Order of two Bloch levels at k = (0, 0, 1) in a body-centred tetragonal lattice with space group I4̄

A particle in the infinite continuum has H = −∇² + V, with

V = −0.3 C₁ − 0.1 C₂
C₁ = cos x sin z − cos y sin z
C₂ = cos(2x + y) cos z + cos(x − 2y) cos z

The coordinates are the phases bᵢ·r of the conventional cell's reciprocal basis, so ∇² = ∂x² + ∂y² + 0.25∂z², with energies in units of ħ²b₁²/2m. Reciprocal vectors G = (h, j, l) have integer entries with h + j + l even, and |G|² = h² + j² + 0.25l².

At Bloch vector k = (0, 0, 1), sector A is odd under (x, y, z) → (−y, x, −z). Sector B is even under (−y, x, −z). Bound their lowest levels, E_A and E_B, and Δ = E_B − E_A.

Bounds are rounded outwards (lower ones down, upper ones up), and each term in a sum's upper bound is rounded up. Percentages, and bounds on Δ for this V, come from the printed numbers.

Term by term V ≥ −(0.3×2 + 0.1×2) = −0.8, and subdividing the cell proves V ≥ v = −0.601.

Sector A has symmetrized waves of kinetic energy 0.25, 1, 2, …, of which four are needed.

function | kinetic energy t | mean square
f₁ = sin z | 0.25 | 1/2
f₂ = cos x − cos y | 1 | 1
f₃ = cos x cos 2z − cos y cos 2z | 2 | 1/2
f₄ = cos(2x + y) sin 2z + cos(x − 2y) sin 2z | 6 | 1/2

C₁f₁ = (1/2) f₂ − (1/2) f₃
C₂f₁ = (1/2) f₄
Vf₁ = −0.15 f₂ + 0.15 f₃ − 0.05 f₄

So f₁ has energy θ = 0.25, and squared couplings (after normalization) w₂ = 0.15²×2 = 0.045, w₃ = 0.15² = 0.0225 and w₄ = 0.05² = 0.0025. Orthogonal to f₁, H ≥ t + v ≥ 1 − 0.601 = 0.399. By the Schur complement, any E below 0.399 with Σ w/(t + v − E) ≤ θ − E is a lower bound. At E = 0.08 the sum is 0.045/0.319 + 0.0225/1.319 + 0.0025/5.319 ≤ 0.142 + 0.018 + 0.001 = 0.161, and θ − E = 0.17, so E_A ≥ 0.08. Temple's inequality, with variance Σw = 0.07 and the second level at least 0.399, gives 0.25 − 0.07/0.149 ≥ −0.22. V averages 0 in f₂, so f₁ + u f₂ has energy (0.25 − 0.6 u + 2 u²)/(1 + 2 u²), and u = 0.19 gives E_A ≤ 0.20.

Sector B starts at t = 0.25, 1, 2, …, of which four are needed.

function | t | mean square
g₁ = cos z | 0.25 | 1/2
g₂ = cos x sin 2z − cos y sin 2z | 2 | 1/2
g₃ = cos(2x + y) + cos(x − 2y) | 5 | 1
g₄ = cos(2x + y) cos 2z + cos(x − 2y) cos 2z | 6 | 1/2

C₁g₁ = (1/2) g₂
C₂g₁ = (1/2) g₃ + (1/2) g₄
Vg₁ = −0.15 g₂ − 0.05 g₃ − 0.05 g₄

Here θ = 0.25, and w₂ = 0.15² = 0.0225, w₃ = 0.05²×2 = 0.005 and w₄ = 0.05² = 0.0025. E must stay below 1 − 0.601 = 0.399. At E = 0.229 the sum is 0.0225/1.17 + 0.005/4.17 + 0.0025/5.17 ≤ 0.0193 + 0.0012 + 0.0005 = 0.0210, and θ − E = 0.021, so E_B ≥ 0.229. Temple's inequality, with variance Σw = 0.03, gives 0.25 − 0.03/0.149 ≥ 0.048. V averages 0 in g₂, so g₁ + u g₂ has energy (0.25 − 0.3 u + 2 u²)/(1 + u²), and u = 0.085 gives E_B ≤ 0.238.

So far 0.029 ≤ Δ ≤ 0.158, which already puts A lower. Now let P project on a sector's n functions of least kinetic energy, listed above or not. Ritz's upper bound ignores the rest. Schur's lower bound keeps the couplings to them, but lowers V to −0.601 among them. Aronszajn's lowers W = V + 0.601 ≥ 0 to WP(PWP)⁻¹PW, and also bounds the second level, which Temple's inequality needs.

sector | n | Ritz (upper) | Schur | Aronszajn | Temple | (upper − best lower)/splitting | time
A | 1 | 0.25 | 0.08 | 0.11 | 0.04 | 250% | 4 ms
A | 4 | 0.1826 | 0.1785 | 0.1789 | 0.1725 | 6.6% | 3 ms
A | 11 | 0.18004 | 0.17955 | 0.17956 | 0.17700 | 0.86% | 3 ms
A | 26 | 0.1796121 | 0.1796040 | 0.1796040 | 0.1795197 | 0.014% | 4 ms
A | 60 | 0.17960451 | 0.17960449 | 0.17960449 | 0.17960427 | 3.6×10⁻⁵% | 9 ms
B | 1 | 0.250 | 0.229 | 0.229 | 0.048 | 38% | 3 ms
B | 4 | 0.2373 | 0.2352 | 0.2352 | 0.2265 | 3.8% | 3 ms
B | 11 | 0.2371 | 0.2353 | 0.2353 | 0.2271 | 3.2% | 4 ms
B | 26 | 0.2355356 | 0.2355326 | 0.2355326 | 0.2354977 | 0.0054% | 5 ms
B | 60 | 0.23553283 | 0.23553279 | 0.23553279 | 0.23553200 | 7.2×10⁻⁵% | 9 ms

Hence 0.05592828 ≤ Δ ≤ 0.05592834, and A is lower. Among all the levels at this k (uncertified), E_A is band 1 and E_B is band 2.

First-order perturbation theory gives Δ = 0, missing the splitting. Second order gives 0.25 − 0.045/0.75 − 0.0225/1.75 − 0.0025/5.75 ≈ 0.176708 for A, which is provably too low, by about 5.2% of |Δ|. For B it gives 0.25 − 0.0225/1.75 − 0.005/4.75 − 0.0025/5.75 ≈ 0.235655, which is provably too high, by about 0.22% of |Δ|.

By Hellmann–Feynman, ⟨C⟩ is a level's slope in that term's amplitude. Every term has mean 0 in f₁ and g₁. The means in the converged states are uncertified, and the last column is proved.

term | mean in state A | in state B | Δ without the term
C₁ | 0.45 | 0.09 | [−0.00106, −0.00105]
C₂ | 0.01 | 0.03 | [0.0569, 0.0570]

Removing C₁ reverses the order.